# Anderson's bound from overlapping clusters, with boundary terms: the π electrons of the pentadienyl cation with its C3–C4–C5–H11 dihedral at 0°

The pentadienyl cation (C₅H₇⁺, SMILES C=C[CH+]C=C, with its heavy atoms numbered from the left), with its C3–C4–C5–H11 dihedral at 0°. Bond lengths in Å: C1–C2, C4–C5 1.36; C2–C3, C3–C4 1.40. We keep 4 electrons in 5 atom-centred combinations of RHF/6-31G orbitals, and freeze the other 32. They are 1 = p(C1), 2 = p(C2), 3 = p(C3), 4 = p(C4), 5 = p(C5). Only the Coulomb integrals (pp|qq) are kept, and the mean field of the others is included in h. Off-diagonal elements of h that are smaller than 40 millihartree are dropped.

H = Σ h_pq E_pq + ½ Σ (pq|rs) (E_pq E_rs − δ_qr E_ps), where E_pq = a†_p↑ a_q↑ + a†_p↓ a_q↓. It is defined by these rounded integrals, in units of 10 millihartree, with h_pq = h_qp and (pq|rs) = (qp|rs) = (rs|pq). Any others are zero.
h11 = −110, h22 = −132, h33 = −135, h44 = −132, h55 = −110, h12 = −14, h23 = −14, h34 = −14, h45 = −14
(11|11) = 62, (11|22) = 33, (11|33) = 21, (11|44) = 14, (11|55) = 11, (22|22) = 63, (22|33) = 32, (22|44) = 20, (22|55) = 14, (33|33) = 64, (33|44) = 32, (33|55) = 21, (44|44) = 63, (44|55) = 33, (55|55) = 62

Proved bounds are rounded outwards, and the gaps between them come from the printed numbers. Means, estimates and other approximate numbers below are rounded one at a time, so a list of them can miss its exact total in the last digit, and one that shows as zero may just be small. The bounds and gains that are used to compare choices come from unrounded coefficients, so a proof with rounded ones can differ from them. Choices that are combined are tuned again together, so their gains do not simply add.

The aim is to bound the lowest energy E of 4 electrons from below. If H is a sum of terms H_c on small clusters, and each has the lowest level e_c, then every H_c − e_c is a sum of squares, and E ≥ Σ e_c. Let z1 = E_11 − 1 be the excess of electrons in orbital 1, S1 its spin, T12 = E_12 + E_21 a hop and P12 = (E_12² + E_21²)/2 a pair hop, and so on.

## A trial state

For an upper bound use a Gutzwiller state ψ. Start from the determinant with these molecular orbitals, given as unnormalized combinations of orbitals 1 to 5:
two electrons in each of (19, 20, 11, 0, −3) and (−3, 0, 11, 20, 19)
Expand it in occupations of the original orbitals, and multiply each term by g_p for every doubly occupied p, with g = (0.45, 0.85, 0.65, 0.85, 0.45).
Summing exactly over its determinants gives ⟨z⟩ ≈ (−0.29, 0.01, −0.44, 0.01, −0.29) and E ≤ −416.12.

## Making H short-ranged

Choose a few clusters so that every hop and exchange integral lies in one, preferring those whose couplings are strong and share an orbital: A = {1, 2, 3, 4} and B = {2, 3, 4, 5}. We allow at most three clusters of four orbitals, and stop sooner if an extra one would add little in that respect.
In terms of the z, H has the constant −388, the linear terms −1.5 z2 + 3 z3 − 1.5 z4, and the repulsion ½ Σ J_pq z_p z_q, with J_pq = (pp|qq). The repulsion reaches beyond the clusters, so split it into a part that fits inside them and a long-ranged part W(z) that is a sum of squares when the charges add up to zero. The more is kept inside, the less is lost with W. Tuned numerically for clusters that share each term equally, and rounded, the part inside is
22.1 z1² + 10.4 z2² + 24.2 z3² + 10.4 z4² + 22.1 z5² + 3.1 z1 z2 + 6.1 z1 z3 − 9.8 z1 z4 + 4.6 z2 z3 − 16.6 z2 z4 − 9.8 z2 z5 + 4.6 z3 z4 + 6.1 z3 z5 + 3.1 z4 z5
Exact elimination shows that the rest, W, is nonnegative for charges that add up to zero. So W(z − m) ≥ 0 for m = (−0.3, 0, −0.4, 0, −0.3), which is near ⟨z⟩ and has the same sum as z. Dropping that square leaves W(z) − W(z − m), which has at most a constant and terms that are linear in z. Since Σ z = −1, we can also take a tuned chemical potential μ = −37.4 from every linear term and put it in the constant, which matters because the number of electrons in a cluster is not fixed. Then
H ≥ −358.016 + 22.8 z1 + 8.83 z2 + 25.22 z3 + 8.83 z4 + 22.8 z5 + 22.1 z1² + 10.4 z2² + 24.2 z3² + 10.4 z4² + 22.1 z5² + 3.1 z1 z2 + 6.1 z1 z3 − 9.8 z1 z4 + 4.6 z2 z3 − 16.6 z2 z4 − 9.8 z2 z5 + 4.6 z3 z4 + 6.1 z3 z5 + 3.1 z4 z5 − 14 T12 − 14 T23 − 14 T34 − 14 T45

## Equal shares

Divide each term about equally among the clusters that contain it:
HA = 22.8 z1 + 4.4 z2 + 12.6 z3 + 4.4 z4 + 22.1 z1² + 5.2 z2² + 12.1 z3² + 5.2 z4² + 3.1 z1 z2 − 14 T12 + 6.1 z1 z3 − 9.8 z1 z4 + 2.3 z2 z3 − 7 T23 − 8.3 z2 z4 + 2.3 z3 z4 − 7 T34
HB = 4.43 z2 + 12.62 z3 + 4.43 z4 + 22.8 z5 + 5.2 z2² + 12.1 z3² + 5.2 z4² + 22.1 z5² + 2.3 z2 z3 − 7 T23 − 8.3 z2 z4 − 9.8 z2 z5 + 2.3 z3 z4 − 7 T34 + 6.1 z3 z5 + 3.1 z4 z5 − 14 T45

| cluster | lowest level, rounded down, with its three best numbers of electrons |
| --- | --- |
| A | −31.6 with 2 (singlet); −31.62 with 3 (doublet); −31.62 with 4 (singlet) |
| B | −31.64 with 2 (singlet); −31.63 with 3 (doublet); −31.61 with 4 (singlet) |

So E ≥ −358.016 − 31.62 − 31.64 = −421.276.

## Where the clusters disagree

The bound can be low because we dropped a square, or because the separate ground states of the clusters fail to fit together into one state of all the electrons. To fit, they must at least agree about the orbitals that they share. We compare seven types of operator on those orbitals: charges, squared charges, products of charges, hops, spin couplings, pair hops and hops times charges, by which we mean (z_p + z_q) T_pq. Here are the means in those ground states, for up to three operators of each type, on which they differ most.

| operator | in each cluster | in ψ |
| --- | --- | --- |
| z2 | 0.24 in A, −0.90 in B | 0.01 |
| z3 | −0.16 in A, −0.23 in B | −0.44 |
| z4 | 0.18 in A, −0.27 in B | 0.01 |
| z2² | 0.40 in A, 0.90 in B | 0.37 |
| z4² | 0.31 in A, 0.45 in B | 0.37 |
| z2 z3 | −0.06 in A, 0.15 in B | −0.12 |
| S2·S3 | −0.04 in A, −0.01 in B | −0.11 |
| (z2 + z3) T23 | 0.03 in A, −0.46 in B | −0.33 |
| z2 z4 | 0.02 in A, 0.22 in B | −0.02 |
| T24 | −0.10 in A, 0.46 in B | −0.08 |
| S2·S4 | 0.02 in A, −0.03 in B | 0.01 |
| (z2 + z4) T24 | 0.04 in A, −0.27 in B | 0.04 |
| z3 z4 | −0.29 in A, −0.10 in B | −0.12 |
| T34 | 1.71 in A, 1.32 in B | 1.02 |
| S3·S4 | −0.48 in A, −0.30 in B | −0.11 |
| P34 | 0.24 in A, 0.14 in B | 0.08 |
| (z3 + z4) T34 | 0.03 in A, −0.38 in B | −0.33 |

Adding x times an operator to one cluster and taking it from another leaves the sum unchanged. To first order it raises the bound by x times the difference of the means, so it should be added where its mean is larger. But that holds only until another level of a cluster becomes its lowest, which can be almost at once, as tuning μ tends to leave two levels nearly tied. So the means are only a guide. Even operators that aren't in H can be moved.

Here is the bound when some types of operator may be moved in the best way, with μ and the split of the repulsion tuned again each time (computed, not proved). With exactly equal shares it is about −421.16, and all the types together would give about −416.54. To find which of them matter, add them one at a time, best first. Stop at four, or once all the rest would gain less than 1 millihartree or 8% of the remaining gap to the upper bound. Besides rounding, two things can make a proof fall short of these bounds: its tuning favours small coefficients, and leaves W a safety margin.

Alone: charges, −419.06; squared charges, −421.14; products of charges, −420.98; hops, −419.48; spin couplings, −419.83; pair hops, −420.83; hops times charges, −419.58. Take the charges.

Adding next: squared charges, −418.07; products of charges, −418.53; hops, −418.27; spin couplings, −417.98; pair hops, −418.66; hops times charges, −419.02. Take the spin couplings.

Adding next: squared charges, −417.31; products of charges, −417.76; hops, −417.90; pair hops, −417.82; hops times charges, −417.98. Take the squared charges.

Adding next: products of charges, −416.56; hops, −416.54; pair hops, −416.83; hops times charges, −417.15. Take the hops.

## A second bound

Tuned again for that choice, and rounded, the part inside is
25.5 z1² + 19.8 z2² + 12.7 z3² + 19.8 z4² + 25.5 z5² + 15.8 z1 z2 − 3.8 z1 z3 − 3.2 z1 z4 + z2 z3 − 3.4 z2 z4 − 3.2 z2 z5 + z3 z4 − 3.8 z3 z5 + 15.8 z4 z5
Exact elimination shows that the new W is also nonnegative for charges that add up to zero. With the same m, and μ = −39.7,
H ≥ −359.32 + 23.18 z1 + 15.48 z2 + 12.38 z3 + 15.48 z4 + 23.18 z5 + 25.5 z1² + 19.8 z2² + 12.7 z3² + 19.8 z4² + 25.5 z5² + 15.8 z1 z2 − 3.8 z1 z3 − 3.2 z1 z4 + z2 z3 − 3.4 z2 z4 − 3.2 z2 z5 + z3 z4 − 3.8 z3 z5 + 15.8 z4 z5 − 14 T12 − 14 T23 − 14 T34 − 14 T45

Letting the charges, spin couplings, squared charges and hops move, and rounding, gives
HA = 23.18 z1 + 14.7 z2 + 6.2 z3 + 0.8 z4 + 25.5 z1² + 19.4 z2² + 6.3 z3² + 0.4 z4² + 15.8 z1 z2 − 14 T12 − 3.8 z1 z3 − 3.2 z1 z4 + 0.5 z2 z3 − 10.5 T23 − 1.6 S2·S3 − 1.7 z2 z4 + 0.5 z3 z4 − 3.5 T34 + 1.6 S3·S4
HB = 0.78 z2 + 6.18 z3 + 14.68 z4 + 23.18 z5 + 0.4 z2² + 6.4 z3² + 19.4 z4² + 25.5 z5² + 0.5 z2 z3 − 3.5 T23 + 1.6 S2·S3 − 1.7 z2 z4 − 3.2 z2 z5 + 0.5 z3 z4 − 10.5 T34 − 1.6 S3·S4 − 3.8 z3 z5 + 15.8 z4 z5 − 14 T45

| cluster | lowest level, rounded down, with its three best numbers of electrons |
| --- | --- |
| A | −28.61 with 2 (singlet); −28.64 with 3 (doublet); −28.67 with 4 (singlet) |
| B | −28.53 with 2 (singlet); −28.57 with 3 (doublet); −28.63 with 4 (singlet) |

So E ≥ −359.32 − 28.67 − 28.63 = −416.62.

The lower bound is at most 0.50 below the upper bound. Evaluating each nonnegative part in ψ shows where that slack lies.

| part | slack |
| --- | --- |
| the dropped square W(z − m) | 0.00 |
| cluster A, above its lowest level | 0.24 |
| cluster B, above its lowest level | 0.26 |

## Result

So −416.62 ≤ E ≤ −416.12 is proved for this Hamiltonian. The window is 0.50 wide (about 5.0 millihartree). Diagonalizing in floating point gives E ≈ −416.54, which isn't part of the proof.

# The same method for 4 electrons in 5 orbitals of the pentadienyl cation with its C3–C4–C5–H11 dihedral at 70°

The pentadienyl cation (C₅H₇⁺, SMILES C=C[CH+]C=C, with its heavy atoms numbered from the left), turned about its C4–C5 bond so that the dihedral C3–C4–C5–H11 is 70° (from 0°). Bond lengths in Å: C1–C2, C4–C5 1.36; C3–C4 1.40. We keep 4 electrons in 5 atom-centred combinations of RHF/6-31G orbitals, and freeze the other 32. They are 1 = p(C1), 2 = p(C2), 3 = p(C3), 4 = p(C4), 5 = p(C5). Only the Coulomb integrals (pp|qq) are kept, and the mean field of the others is included in h. Off-diagonal elements of h that are smaller than 40 millihartree are dropped.

H = Σ h_pq E_pq + ½ Σ (pq|rs) (E_pq E_rs − δ_qr E_ps), where E_pq = a†_p↑ a_q↑ + a†_p↓ a_q↓. It is defined by these rounded integrals, in units of 10 millihartree, with h_pq = h_qp and (pq|rs) = (qp|rs) = (rs|pq). Any others are zero.
h11 = −112, h22 = −133, h33 = −138, h44 = −133, h55 = −105, h12 = −14, h23 = −14, h34 = −14, h45 = −8
(11|11) = 61, (11|22) = 33, (11|33) = 20, (11|44) = 14, (11|55) = 11, (22|22) = 63, (22|33) = 32, (22|44) = 20, (22|55) = 14, (33|33) = 63, (33|44) = 33, (33|55) = 21, (44|44) = 62, (44|55) = 33, (55|55) = 61

The aim is to bound the lowest energy E of 4 electrons from below.

## A trial state

For an upper bound use a Gutzwiller state ψ. Start from the determinant with these molecular orbitals, given as unnormalized combinations of orbitals 1 to 5:
two electrons in each of (20, 18, 9, −1, −3) and (−4, 1, 14, 20, 12)
Expand it in occupations of the original orbitals, and multiply each term by g_p for every doubly occupied p, with g = (0.45, 0.85, 0.65, 0.75, 0.4).
Summing exactly over its determinants gives ⟨z⟩ ≈ (−0.17, −0.02, −0.29, 0.05, −0.56) and E ≤ −410.60.

## Making H short-ranged

Choose a few clusters so that every hop and exchange integral lies in one, preferring those whose couplings are strong and share an orbital: A = {1, 2, 3, 4} and B = {2, 3, 4, 5}. We allow at most three clusters of four orbitals, and stop sooner if an extra one would add little in that respect.
In terms of the z, H has the constant −390, the linear terms −3.5 z1 − 2.5 z2 − 0.5 z3 − 2 z4 + 4.5 z5, and the repulsion ½ Σ J_pq z_p z_q, with J_pq = (pp|qq). The repulsion reaches beyond the clusters, so split it into a part that fits inside them and a long-ranged part W(z) that is a sum of squares when the charges add up to zero. Tuned numerically for clusters that share each term equally, and rounded, the part inside is
19.4 z1² + 12.4 z2² + 21.3 z3² + 12.2 z4² + 26.7 z5² + 2.9 z1 z2 − 0.1 z1 z3 − 12.7 z1 z4 + 4 z2 z3 − 14.6 z2 z4 − 4.9 z2 z5 + 4.6 z3 z4 + 7.9 z3 z5 + 10.5 z4 z5
Exact elimination shows that the rest, W, is nonnegative for charges that add up to zero. So W(z − m) ≥ 0 for m = (−0.2, 0, −0.3, 0.1, −0.6), which is near ⟨z⟩ and has the same sum as z. Dropping that square leaves W(z) − W(z − m), which has at most a constant and terms that are linear in z. Since Σ z = −1, we can also take a tuned chemical potential μ = −34.8 from every linear term and put it in the constant, which matters because the number of electrons in a cluster is not fixed. Then
H ≥ −360.266 + 16.9 z1 + 10 z2 + 19.14 z3 + 9.2 z4 + 30.86 z5 + 19.4 z1² + 12.4 z2² + 21.3 z3² + 12.2 z4² + 26.7 z5² + 2.9 z1 z2 − 0.1 z1 z3 − 12.7 z1 z4 + 4 z2 z3 − 14.6 z2 z4 − 4.9 z2 z5 + 4.6 z3 z4 + 7.9 z3 z5 + 10.5 z4 z5 − 14 T12 − 14 T23 − 14 T34 − 8 T45

## Equal shares

Divide each term about equally among the clusters that contain it:
HA = 16.9 z1 + 5 z2 + 9.6 z3 + 4.6 z4 + 19.4 z1² + 6.2 z2² + 10.7 z3² + 6.1 z4² + 2.9 z1 z2 − 14 T12 − 0.1 z1 z3 − 12.7 z1 z4 + 2 z2 z3 − 7 T23 − 7.3 z2 z4 + 2.3 z3 z4 − 7 T34
HB = 5 z2 + 9.54 z3 + 4.6 z4 + 30.86 z5 + 6.2 z2² + 10.6 z3² + 6.1 z4² + 26.7 z5² + 2 z2 z3 − 7 T23 − 7.3 z2 z4 − 4.9 z2 z5 + 2.3 z3 z4 − 7 T34 + 7.9 z3 z5 + 10.5 z4 z5 − 8 T45

| cluster | lowest level, rounded down, with its three best numbers of electrons |
| --- | --- |
| A | −30.42 with 2 (singlet); −30.43 with 3 (doublet); −30.43 with 4 (singlet) |
| B | −23.96 with 2 (singlet); −25.15 with 3 (doublet); −25.14 with 4 (singlet) |

So E ≥ −360.266 − 30.43 − 25.15 = −415.846.

## Where the clusters disagree

The bound can be low because we dropped a square, or because the separate ground states of the clusters fail to fit together into one state of all the electrons. Here are the means in those ground states, for up to three operators of each type, on which they differ most.

| operator | in each cluster | in ψ |
| --- | --- | --- |
| z2 | 0.17 in A, −0.33 in B | −0.02 |
| z3 | −0.10 in A, −0.14 in B | −0.29 |
| z4 | 0.12 in A, 0.07 in B | 0.05 |
| z3² | 0.31 in A, 0.43 in B | 0.44 |
| z4² | 0.29 in A, 0.43 in B | 0.38 |
| z2 z3 | −0.04 in A, −0.15 in B | −0.08 |
| T23 | 0.50 in A, 1.23 in B | 0.90 |
| S2·S3 | −0.04 in A, −0.18 in B | −0.10 |
| P23 | 0.03 in A, 0.10 in B | 0.07 |
| (z2 + z3) T23 | 0.02 in A, −0.47 in B | −0.23 |
| z2 z4 | 0.00 in A, −0.07 in B | −0.02 |
| T24 | −0.07 in A, 0.20 in B | −0.07 |
| z3 z4 | −0.27 in A, −0.19 in B | −0.19 |
| T34 | 1.72 in A, 1.18 in B | 1.34 |
| S3·S4 | −0.50 in A, −0.16 in B | −0.24 |
| P34 | 0.25 in A, 0.10 in B | 0.15 |
| (z3 + z4) T34 | 0.02 in A, −0.03 in B | −0.22 |

Here is the bound when some types of operator may be moved in the best way, with μ and the split of the repulsion tuned again each time (computed, not proved). With exactly equal shares it is about −415.75, and all the types together would give about −411.24.

Alone: charges, −413.74; squared charges, −415.55; products of charges, −415.29; hops, −414.10; spin couplings, −414.21; pair hops, −415.25; hops times charges, −414.45. Take the charges.

Adding next: squared charges, −413.03; products of charges, −413.13; hops, −412.77; spin couplings, −412.49; pair hops, −413.19; hops times charges, −413.71. Take the spin couplings.

Adding next: squared charges, −412.02; products of charges, −412.28; hops, −412.41; pair hops, −412.29; hops times charges, −412.48. Take the squared charges.

Adding next: products of charges, −411.25; hops, −411.25; pair hops, −411.41; hops times charges, −411.95. Take the products of charges.

## A second bound

Tuned again for that choice, and rounded, the part inside is
21.2 z1² + 14.4 z2² + 23.3 z3² + 19.6 z4² + 28.7 z5² + 6.7 z1 z2 + 2.6 z1 z3 − 6.7 z1 z4 + 6.8 z2 z3 − 8.4 z2 z4 − 4.8 z2 z5 + 13.5 z3 z4 + 11.1 z3 z5 + 19.9 z4 z5
Exact elimination shows that the new W is also nonnegative for charges that add up to zero. With the same m, and μ = −34.4,
H ≥ −359.833 + 17.43 z1 + 10.64 z2 + 21.51 z3 + 16.83 z4 + 32.88 z5 + 21.2 z1² + 14.4 z2² + 23.3 z3² + 19.6 z4² + 28.7 z5² + 6.7 z1 z2 + 2.6 z1 z3 − 6.7 z1 z4 + 6.8 z2 z3 − 8.4 z2 z4 − 4.8 z2 z5 + 13.5 z3 z4 + 11.1 z3 z5 + 19.9 z4 z5 − 14 T12 − 14 T23 − 14 T34 − 8 T45

Letting the charges, spin couplings, squared charges and products of charges move, and rounding, gives
HA = 17.43 z1 + 13.2 z2 + 9.2 z3 + 0.1 z4 + 21.2 z1² + 13.8 z2² + 10.5 z3² + 1.5 z4² + 6.7 z1 z2 − 14 T12 + 2.6 z1 z3 − 6.7 z1 z4 + 11.8 z2 z3 − 7 T23 + 3.8 S2·S3 − 4 z2 z4 + 0.7 S2·S4 − 3.8 z3 z4 − 7 T34 − 2.3 S3·S4
HB = −2.56 z2 + 12.31 z3 + 16.73 z4 + 32.88 z5 + 0.6 z2² + 12.8 z3² + 18.1 z4² + 28.7 z5² − 5 z2 z3 − 7 T23 − 3.8 S2·S3 − 4.4 z2 z4 − 0.7 S2·S4 − 4.8 z2 z5 + 17.3 z3 z4 − 7 T34 + 2.3 S3·S4 + 11.1 z3 z5 + 19.9 z4 z5 − 8 T45

| cluster | lowest level, rounded down, with its three best numbers of electrons |
| --- | --- |
| A | −28.32 with 2 (singlet); −28.36 with 3 (doublet); −28.4 with 4 (singlet) |
| B | −23.16 with 2 (singlet); −23.14 with 3 (doublet); −23.12 with 4 (singlet) |

So E ≥ −359.833 − 28.4 − 23.16 = −411.393.

The lower bound is at most 0.80 below the upper bound.

| part | slack |
| --- | --- |
| the dropped square W(z − m) | 0.08 |
| cluster A, above its lowest level | 0.38 |
| cluster B, above its lowest level | 0.33 |
| rounding of the total and of the rows above | 0.01 |

## Result

So, rounding outwards, −411.40 ≤ E ≤ −410.60 is proved for this Hamiltonian. The window is 0.80 wide (about 8.0 millihartree). Diagonalizing in floating point gives E ≈ −411.24, which isn't part of the proof.

# The same method for one K–B σ bond and four empty orbitals of the molecule [BH2][K]

The molecule BH₂K (SMILES [BH2][K]). It lies in the yz plane. Bond lengths in Å: B–K 2.71. We keep 2 electrons in 6 atom-centred combinations of RHF/def2-SVP orbitals, and freeze the other 24. They are 1 = sp(B→K), 2 = s(K), 3 = sp(K), 4 = px(K), 5 = py(K), 6 = px(B). Only the Coulomb integrals (pp|qq) and the larger exchange integrals (pq|pq) are kept, and the mean field of the others is included in h. Off-diagonal elements of h that are smaller than 40 millihartree are dropped.

H = Σ h_pq E_pq + ½ Σ (pq|rs) (E_pq E_rs − δ_qr E_ps), where E_pq = a†_p↑ a_q↑ + a†_p↓ a_q↓. It is defined by these rounded integrals, in units of 10 millihartree, with h_pq = h_qp and (pq|rs) = (qp|rs) = (rs|pq). Any others are zero.
h11 = −65, h22 = −31, h33 = −21, h44 = −23, h55 = −23, h66 = −50, h12 = −8, h23 = −6, h46 = −4
(11|11) = 52, (11|22) = 21, (11|33) = 13, (11|44) = 16, (11|55) = 16, (11|66) = 43, (22|22) = 19, (22|33) = 14, (22|44) = 17, (22|55) = 17, (22|66) = 19, (33|33) = 19, (33|44) = 16, (33|55) = 16, (33|66) = 12, (44|44) = 19, (44|55) = 16, (44|66) = 15, (55|55) = 18, (55|66) = 14, (66|66) = 49
(16|16) = 5, (24|24) = 4, (25|25) = 4

The aim is to bound the lowest energy E of 2 electrons from below.

## A trial state

For an upper bound use a Gutzwiller state ψ. Start from the determinant with these molecular orbitals, given as unnormalized combinations of orbitals 1 to 6:
two electrons in (10, 3, 1, 0, 0, 0)
Expand it in occupations of the original orbitals, and multiply each term by g_p for every doubly occupied p, with g = (0.4, 1, 0.7, 0.7, 0.7, 0.7).
Summing exactly over its determinants gives ⟨z⟩ ≈ (0.41, −0.46, −0.94, −1.00, −1.00, −1.00) and E ≤ −90.41.

## Making H short-ranged

Choose a few clusters so that every hop and exchange integral lies in one, preferring those whose couplings are strong and share an orbital: A = {1, 2, 3}, B = {1, 2, 6}, C = {1, 4, 6} and D = {2, 4, 5}. We allow at most four clusters of three orbitals, and stop sooner if an extra one would add little in that respect.
In terms of the z, H has the constant 45.5, the linear terms 67.5 z1 + 62.5 z2 + 59.5 z3 + 64.5 z4 + 63 z5 + 75 z6, and the repulsion ½ Σ J_pq z_p z_q, with J_pq = (pp|qq) − ½ (pq|pq) for p ≠ q and J_pp = (pp|pp). An exchange integral also contributes (pq|pq)(P_pq − 2 S_p·S_q). The repulsion reaches beyond the clusters, so split it into a part that fits inside them and a long-ranged part W(z) that is a sum of squares when the charges add up to zero. Tuned numerically for clusters that share each term equally, and rounded, the part inside is
9.9 z1² + 3.7 z2² − 0.4 z3² + 2.3 z4² − 0.1 z5² + 1.2 z6² + 3.1 z1 z2 − 1.1 z1 z3 + 4.1 z1 z4 + 2.9 z1 z6 + 0.6 z2 z3 + 5.1 z2 z4 + 2.5 z2 z5 + 0.3 z2 z6 + 5.2 z4 z5 + 3.4 z4 z6
Exact elimination shows that the rest, W, is nonnegative for charges that add up to zero. So W(z − m) ≥ 0 for m = (0.4, −0.5, −0.9, −1, −1, −1), which is near ⟨z⟩ and has the same sum as z. Dropping that square leaves W(z) − W(z − m), which has at most a constant and terms that are linear in z. Since Σ z = −4, we can also take a tuned chemical potential μ = −16 from every linear term and put it in the constant, which matters because the number of electrons in a cluster is not fixed. Then
H ≥ −9.869 + 9.24 z1 + 26.7 z2 + 12.62 z3 + 29.11 z4 + 21.75 z5 + 13.69 z6 + 9.9 z1² + 3.7 z2² − 0.4 z3² + 2.3 z4² − 0.1 z5² + 1.2 z6² + 3.1 z1 z2 − 1.1 z1 z3 + 4.1 z1 z4 + 2.9 z1 z6 + 0.6 z2 z3 + 5.1 z2 z4 + 2.5 z2 z5 + 0.3 z2 z6 + 5.2 z4 z5 + 3.4 z4 z6 − 8 T12 − 10 S1·S6 + 5 P16 − 6 T23 − 8 S2·S4 + 4 P24 − 8 S2·S5 + 4 P25 − 4 T46

## Equal shares

Divide each term about equally among the clusters that contain it:
HA = 3.1 z1 + 8.9 z2 + 12.62 z3 + 3.3 z1² + 1.2 z2² − 0.4 z3² + 1.6 z1 z2 − 4 T12 − 1.1 z1 z3 + 0.6 z2 z3 − 6 T23
HB = 3.1 z1 + 8.9 z2 + 6.8 z6 + 3.3 z1² + 1.2 z2² + 0.6 z6² + 1.5 z1 z2 − 4 T12 + 1.4 z1 z6 − 5 S1·S6 + 2.5 P16 + 0.3 z2 z6
HC = 3.04 z1 + 14.6 z4 + 6.89 z6 + 3.3 z1² + 1.1 z4² + 0.6 z6² + 4.1 z1 z4 + 1.5 z1 z6 − 5 S1·S6 + 2.5 P16 + 3.4 z4 z6 − 4 T46
HD = 8.9 z2 + 14.51 z4 + 21.75 z5 + 1.3 z2² + 1.2 z4² − 0.1 z5² + 5.1 z2 z4 − 8 S2·S4 + 4 P24 + 2.5 z2 z5 − 8 S2·S5 + 4 P25 + 5.2 z4 z5

| cluster | lowest level, rounded down, with its three best numbers of electrons |
| --- | --- |
| A | −19.42 with 0 (singlet); −22.59 with 1 (doublet); −22.58 with 2 (singlet) |
| B | −10.5 with 0 (singlet); −15.13 with 1 (doublet); −15.03 with 2 (singlet) |
| C | −16.39 with 1 (doublet); −16.46 with 2 (singlet); −12.73 with 3 (doublet) |
| D | −29.96 with 0 (singlet); −29.96 with 1 (doublet); −29.86 with 2 (singlet) |

So E ≥ −9.869 − 22.59 − 15.13 − 16.46 − 29.96 = −94.009.

## Where the clusters disagree

The bound can be low because we dropped a square, or because the separate ground states of the clusters fail to fit together into one state of all the electrons. The lowest levels are tied in D, so there we pick one of the ground states. Here are the means in those ground states, for up to three operators of each type, on which they differ most.

| operator | in each cluster | in ψ |
| --- | --- | --- |
| z1 | −0.30 in A, −0.13 in B, 0.79 in C | 0.41 |
| z2 | −0.73 in A, −0.87 in B, −1.00 in D | −0.46 |
| z6 | −1.00 in B, −0.80 in C | −1.00 |
| z1² | 0.30 in A, 0.13 in B, 1.00 in C | 0.46 |
| z2² | 0.73 in A, 0.87 in B, 1.00 in D | 0.51 |
| z1 z2 | 0.03 in A, 0.00 in B | −0.45 |
| T12 | 0.86 in A, 0.66 in B | 1.62 |
| (z1 + z2) T12 | −0.86 in A, −0.66 in B | −0.03 |
| z1 z6 | 0.13 in B, −0.99 in C | −0.41 |
| P16 | 0.00 in B, −0.57 in C | 0.00 |

Here is the bound when some types of operator may be moved in the best way, with μ and the split of the repulsion tuned again each time (computed, not proved). With exactly equal shares it is about −93.82, and all the types together would give about −90.79.

Alone: charges, −91.43; squared charges, −92.19; products of charges, −92.33; hops, −93.78; spin couplings, −93.72; pair hops, −93.82; hops times charges, −93.29. Take the charges.

Adding next: squared charges, −90.97; products of charges, −91.43; hops, −91.43; spin couplings, −91.43; pair hops, −91.43; hops times charges, −91.43. Take the squared charges.

Adding next: products of charges, −90.79; hops, −90.91; spin couplings, −90.88; pair hops, −90.97; hops times charges, −90.88. Take the products of charges.

## A second bound

Tuned again for that choice, and rounded, the part inside is
19 z1² + 3.5 z2² + 2.5 z3² + 0.5 z4² + 19.5 z6² + 8 z1 z2 − z1 z3 + 28.5 z1 z6 + z2 z3 + 8 z2 z6 − 2 z4 z5 + z4 z6
Exact elimination shows that the new W is also nonnegative for charges that add up to zero. With the same m, and μ = −17.1,
H ≥ −4.1 + 27.1 z1 + 26.1 z2 + 19.1 z3 + 16.1 z4 + 14.6 z5 + 42.6 z6 + 19 z1² + 3.5 z2² + 2.5 z3² + 0.5 z4² + 19.5 z6² + 8 z1 z2 − z1 z3 + 28.5 z1 z6 + z2 z3 + 8 z2 z6 − 2 z4 z5 + z4 z6 − 8 T12 − 10 S1·S6 + 5 P16 − 6 T23 − 8 S2·S4 + 4 P24 − 8 S2·S5 + 4 P25 − 4 T46

Letting the charges, squared charges and products of charges move, and rounding, gives
HA = −3.1 z1 + 8.7 z2 + 19.1 z3 + 1.5 z1² + 0.2 z2² + 2.5 z3² − 5.1 z1 z2 − 4 T12 − z1 z3 + z2 z3 − 6 T23
HB = 20 z1 + 16.8 z2 + 21 z6 + 17.3 z1² + 2.7 z2² + 10.9 z6² + 13.1 z1 z2 − 4 T12 + 18.5 z1 z6 − 5 S1·S6 + 2.5 P16 + 8 z2 z6
HC = 10.2 z1 + 8.1 z4 + 21.6 z6 + 0.2 z1² − 3.2 z4² + 8.6 z6² + 10 z1 z6 − 5 S1·S6 + 2.5 P16 + z4 z6 − 4 T46
HD = 0.6 z2 + 8 z4 + 14.6 z5 + 0.6 z2² + 3.7 z4² − 8 S2·S4 + 4 P24 − 8 S2·S5 + 4 P25 − 2 z4 z5

| cluster | lowest level, rounded down, with its three best numbers of electrons |
| --- | --- |
| A | −25.6 with 0 (singlet); −25.63 with 1 (doublet); −25.66 with 2 (singlet) |
| B | −16.91 with 1 (doublet); −16.91 with 2 (singlet); −5.9 with 3 (doublet) |
| C | −23.3 with 0 (singlet); −23.3 with 1 (doublet); −23.25 with 2 (singlet) |
| D | −20.9 with 0 (singlet); −20.9 with 1 (doublet); −20.98 with 2 (singlet) |

So E ≥ −4.1 − 25.66 − 16.91 − 23.3 − 20.98 = −90.95.

The lower bound is at most 0.54 below the upper bound.

| part | slack |
| --- | --- |
| the dropped square W(z − m) | 0.00 |
| cluster A, above its lowest level | 0.05 |
| cluster B, above its lowest level | 0.21 |
| cluster C, above its lowest level | 0.17 |
| cluster D, above its lowest level | 0.11 |

## Result

So −90.95 ≤ E ≤ −90.41 is proved for this Hamiltonian. The window is 0.54 wide (about 5.4 millihartree). Diagonalizing in floating point gives E ≈ −90.77, which isn't part of the proof.